Weighted Anderson clusters for a spin-(½, ½, 5/2, 1) Heisenberg strip with four sites, one triangle and two squares per cell

Each cell n ∈ ℤ has spins aₙ, bₙ, cₙ and dₙ of lengths ½, ½, 5/2 and 1 (ħ = 1), and

H = Σₙ [aₙ·bₙ + aₙ·cₙ + cₙ·bₙ₊₁ + bₙ·dₙ + dₙ·aₙ₊₁ − bₙ·aₙ₊₁ − cₙ·dₙ].

Bound the ground-state energy per cell, e, by sharing each coupling among its copies in a finite cluster, equally and then optimally.

Gaps come from the printed, rounded bounds.

If the translates of K add up to H, then e is at least K's lowest level. All bounds are verified and rounded outwards. On the consecutive sites b₁, c₁, d₁, a₂, b₂, c₂ (written b₁…c₂), equal shares give

K = a₂·b₂ + a₂·c₂ + c₁·b₂ + b₁·d₁ + d₁·a₂ − b₁·a₂ − c₁·d₁.

The lowest sectors of K begin at −6.580 for total spin 3/2 (22 multiplets), −6.752 for 5/2 (24), −6.945 for 7/2 (23) and −7.1441 for 9/2 (19). So e ≥ −7.145.

On a₁…c₂, equal shares give

K = (1/2) (a₁·b₁ + a₂·b₂ + a₁·c₁ + a₂·c₂) + c₁·b₂ + b₁·d₁ + d₁·a₂ − b₁·a₂ − c₁·d₁.

The lowest sectors of K begin at −6.484 for total spin 1 (36 multiplets), −6.693 for 2 (46), −6.907 for 3 (47) and −7.120 for 4 (42). So e ≥ −7.120.

The lowest multiplet has ⟨a₁·b₁⟩ = 0.216 and ⟨a₂·b₂⟩ = 0.175; ⟨a₁·c₁⟩ = −1.70 and ⟨a₂·c₂⟩ = −1.53. To first order, moving part of a positive coupling to a copy with a higher mean raises the level. Optimizing and rounding gives

K = a₁·b₁ + 0.25 a₁·c₁ + 0.75 a₂·c₂ + c₁·b₂ + b₁·d₁ + d₁·a₂ − b₁·a₂ − c₁·d₁.

The lowest sectors of K begin at −6.549 for total spin 2, −6.809 for 3, −7.072 for 4 and −6.994 for 5. So e ≥ −7.072.

Matrix-product states of bond dimension χ give e ≤ −6.356 (χ = 2), −6.756 (χ = 4), −6.768 (χ = 8) and −6.769 (χ = 16 to 48). For 8 of the 13 clusters tried, picked by their results, the table has the lower bound with equal shares, that level's total spin, and the bound with optimized shares. A gap is the distance to −6.769 as a fraction of |e| ≈ 6.769.

cluster | spins | states | equal shares | total spin | gap | optimized | gap | time
b₁…c₂ | 6 | 864 | −7.145 | 9/2 | 5.6% | −7.145 | 5.6% | 0.01 s
b₁…d₂ | 7 | 2592 | −7.004 | 11/2 | 3.5% | −6.941 | 2.5% | 0.08 s
a₁…d₂ | 8 | 5184 | −7.027 | 5 | 3.8% | −6.904 | 2.0% | 0.1 s
b₁…a₃ | 8 | 5184 | −7.077 | 5 | 4.6% | −6.937 | 2.5% | 0.1 s
c₁…b₃ | 8 | 5184 | −7.027 | 5 | 3.8% | −6.904 | 2.0% | 0.1 s
d₁…c₃ | 8 | 5184 | −7.092 | 5 | 4.8% | −7.064 | 4.4% | 0.2 s
a₁…a₃ | 9 | 10368 | −7.034 | 9/2 | 3.9% | −6.898 | 1.9% | 0.7 s
a₁…b₃ | 10 | 20736 | −7.023 | 4 | 3.8% | −6.872 | 1.5% | 2 s

So −6.872 ≤ e ≤ −6.769. The lower bound comes from the row a₁…b₃, by a separate certificate that is not printed. The cluster d₁…c₃, which cuts c₁·b₂, b₁·d₁, b₁·a₂, c₁·d₁ on the left and c₃·b₄, b₃·d₃, b₃·a₄, c₃·d₃ on the right, leaves an optimized gap of 0.295, which is 2.2 times the 0.135 of a₁…d₂, which cuts c₀·b₁, d₀·a₁, b₀·a₁ on the left and c₂·b₃, d₂·a₃, b₂·a₃ on the right. On b₁…d₂ optimizing gains 0.063. With the rest kept equal, reweighting bₙ·dₙ alone recovers 99.5% of the unrounded gain; cₙ·dₙ alone, 29% (separate gains need not add up).

On a₁…b₃, the rounded shares below, listed from left to right, prove e ≥ −6.873. This cluster's −6.872 in the table above uses the shares before rounding. At the optimum, some state of the lowest level gives all copies of a term one mean. The means are uncertified.

term | copies' means at equal shares | new shares | common mean at the optimum | trial state
aₙ·bₙ | 0.21, 0.19, 0.21 | 0.39, 0.22, 0.39 | 0.181 | 0.189
aₙ·cₙ | −1.72, −1.61 | 0.14, 0.86 | −1.619 | −1.613
cₙ·bₙ₊₁ | −1.61, −1.72 | 0.86, 0.14 | −1.619 | −1.613
bₙ·dₙ | −0.79, −0.57 | 0.15, 0.85 | −0.592 | −0.577
dₙ·aₙ₊₁ | −0.57, −0.79 | 0.85, 0.15 | −0.592 | −0.577
bₙ·aₙ₊₁ | 0.22, 0.22 | −0.5, −0.5 | 0.237 | 0.199
cₙ·dₙ | 2.32, 2.32 | −0.5, −0.5 | 2.393 | 2.380

With coupling J on bₙ·aₙ₊₁ and cₙ·dₙ, the cluster a₁…c₂ has these rounded best shares. The upper bounds use χ ≤ 16.

J | equal-share bound | shares of aₙ·bₙ | aₙ·cₙ | e ≥ | e ≤
−0.25 | −5.357 | 0.5, 0.5 | 0.1, 0.9 | −5.283 | −4.904
−0.5 | −5.893 | 0.75, 0.25 | 0.15, 0.85 | −5.833 | −5.505
−1.5 | −8.421 | 1, 0 | 0.25, 0.75 | −8.378 | −8.074
−2 | −9.750 | 1, 0 | 0.25, 0.75 | −9.712 | −9.400